A one-dimensional mixture of three Bose gases and one Fermi gas with contact repulsion

Spinless particles fill an infinite line, with ħ = 1, total density 1 and pair potentials λc δ(x − x′). We bound the ground-state energy per particle, E, at λ = 0.05, 0.2, 1 and 5.

Species | Density | Mass | c with A | c with B | c with C | c with D
A (boson) | 0.1 | 1 | 5 | 5 | 1 | 4
B (boson) | 0.1 | 4 | 5 | 6 | 1 | 2
C (boson) | 0.4 | 1 | 1 | 1 | 8 | 4
D (fermion) | 0.4 | 5 | 4 | 2 | 4 | –

Bounds on E and e(γ) are rounded outwards (lower ones down, upper ones up). Gaps come from the printed numbers.

A Lieb–Liniger gas of density n, inverse mass μ and coupling g has the energy density μn³e(γ)/2, with γ = g/(μn). Here e rises from γ at weak coupling to π²/3, and is enclosed from its integral equation, at the unrounded γ. The lowest state of any symmetry is bosonic, so this is a lower bound for any set of species that share μ and g. Split H into such pieces, where the μ's of those that hold a species add to at most its 1/mass, and the g's of those that hold a pair to at most its λc. The pieces' energies add to a lower bound. Like fermions never meet, so their coupling counts as ∞.

λ | Piece | n | μ | g | γ | e(γ) ≥ | Energy
0.05 | ABCD | 1 | 0.037 | 0.05 | 1.35 | 0.8000 | 0.01480
0.05 | ABD | 0.6 | 0.016 | 0.05 | 5.21 | 1.802 | 0.00311
0.05 | AB | 0.2 | 0.14 | 0.05 | 1.79 | 0.9733 | 0.00055
0.05 | AD | 0.5 | 0.019 | 0.1 | 10.5 | 2.346 | 0.00279
0.05 | CD | 0.8 | 0.081 | 0.15 | 2.31 | 1.154 | 0.02393
0.05 | B | 0.1 | 0.057 | 0.15 | 26.3 | 2.844 | 0.00008
0.05 | C | 0.4 | 0.882 | 0.2 | 0.567 | 0.4063 | 0.01147
0.05 | D | 0.4 | 0.047 | ∞ | ∞ | 3.289 | 0.00495
So E ≥ 0.0616. Unused coupling: AB 0.1.
0.2 | ABCD | 1 | 0.065 | 0.2 | 3.08 | 1.372 | 0.0446
0.2 | ABD | 0.6 | 0.011 | 0.2 | 30.3 | 2.896 | 0.0034
0.2 | AB | 0.2 | 0.174 | 0.36 | 10.3 | 2.334 | 0.0016
0.2 | CD | 0.8 | 0.124 | 0.6 | 6.05 | 1.925 | 0.0611
0.2 | A | 0.1 | 0.75 | 0.24 | 3.20 | 1.403 | 0.0005
0.2 | C | 0.4 | 0.811 | 0.8 | 2.47 | 1.201 | 0.0312
So E ≥ 0.142. Unused coupling: AB 0.24, AD 0.4, BB 0.44.
1 | ABCD | 1 | 0.13 | 1 | 7.69 | 2.116 | 0.1375
1 | AB | 0.2 | 0.12 | 1.6 | 66.7 | 3.101 | 0.0015
1 | CD | 0.8 | 0.07 | 2 | 35.7 | 2.951 | 0.0529
1 | A | 0.1 | 0.75 | 2.4 | 32.0 | 2.915 | 0.0011
1 | C | 0.4 | 0.8 | 5 | 15.6 | 2.595 | 0.0664
So E ≥ 0.259. Unused coupling: AB 2.4, AD 3, BB 3.4, BD 1, CD 1.
5 | ABCD | 1 | 0.2 | 4.64 | 23.2 | 2.791 | 0.2791
5 | ABC | 0.6 | 0.05 | 0.36 | 12.0 | 2.434 | 0.0131
5 | A | 0.1 | 0.75 | 20 | 267 | 3.241 | 0.0012
5 | C | 0.4 | 0.75 | 35 | 117 | 3.179 | 0.0763
So E ≥ 0.369. Unused coupling: AB 20, AD 15.36, BB 25, BD 5.36, CD 15.36.

From above, a group of species shares one Lieb–Liniger wavefunction, with μ averaged over its particles and g over its pairs. Groups that overlap are independent, and add the mean field λc n n′ for each two of their species. Separate domains divide the line; n is then the density inside one, and its energy is weighted by its share.

λ | Group | Domain (share) | n | μ | g | γ | e(γ) ≤ | Energy
0.05 | AB | 1 (1) | 0.2 | 0.625 | 0.2625 | 2.10 | 1.085 | 0.00271
0.05 | C | 1 (1) | 0.4 | 1 | 0.4 | 1.00 | 0.6393 | 0.02046
0.05 | D | 1 (1) | 0.4 | 0.2 | ∞ | ∞ | 3.290 | 0.02106
Mean field adds 0.04800, so E ≤ 0.0923.
0.2 | AB | 1 (0.53) | 20/53 | 0.625 | 1.05 | 4.45 | 1.673 | 0.0149
0.2 | C | 1 (0.53) | 40/53 | 1 | 1.6 | 2.12 | 1.092 | 0.1244
0.2 | D | 2 (0.47) | 40/47 | 0.2 | ∞ | ∞ | 3.290 | 0.0953
Mean field adds 0.0302, so E ≤ 0.265.
1 | AB | 1 (0.63) | 20/63 | 0.625 | 5.25 | 26.5 | 2.847 | 0.0179
1 | C | 1 (0.63) | 40/63 | 1 | 8 | 12.6 | 2.467 | 0.1989
1 | D | 2 (0.37) | 40/37 | 0.2 | ∞ | ∞ | 3.290 | 0.1538
Mean field adds 0.1270, so E ≤ 0.498.
5 | AC | 1 (0.62) | 25/31 | 1 | 28.2 | 35.0 | 2.945 | 0.4788
5 | B | 2 (0.08) | 1.25 | 0.25 | 30 | 96.0 | 3.158 | 0.0617
5 | D | 3 (0.3) | 4/3 | 0.2 | ∞ | ∞ | 3.290 | 0.2340
So E ≤ 0.775.

Method | λ = 0.05 | λ = 0.2 | λ = 1 | λ = 5
E ≥, pieces of one species (0.03 s per λ) | 0.0424 | 0.073 | 0.110 | 0.124
E ≥, pieces of up to two species (0.09 s) | 0.0590 | 0.133 | 0.238 | 0.302
E ≥, pieces of up to three species (0.1 s) | 0.0611 | 0.140 | 0.246 | 0.336
E ≥, pieces of up to four species (0.2 s) | 0.0616 | 0.142 | 0.259 | 0.369
E ≤, all independent | 0.0930 | 0.276 | 1.121 | 5.175
E ≤, one group | 0.9952 | 0.996 | 0.996 | 0.996
E ≤, all apart | 0.1794 | 0.361 | 0.640 | 0.786
E ≤, best grouping | 0.0923 | 0.265 | 0.498 | 0.775
best gap/upper bound | 33% | 46% | 48% | 52%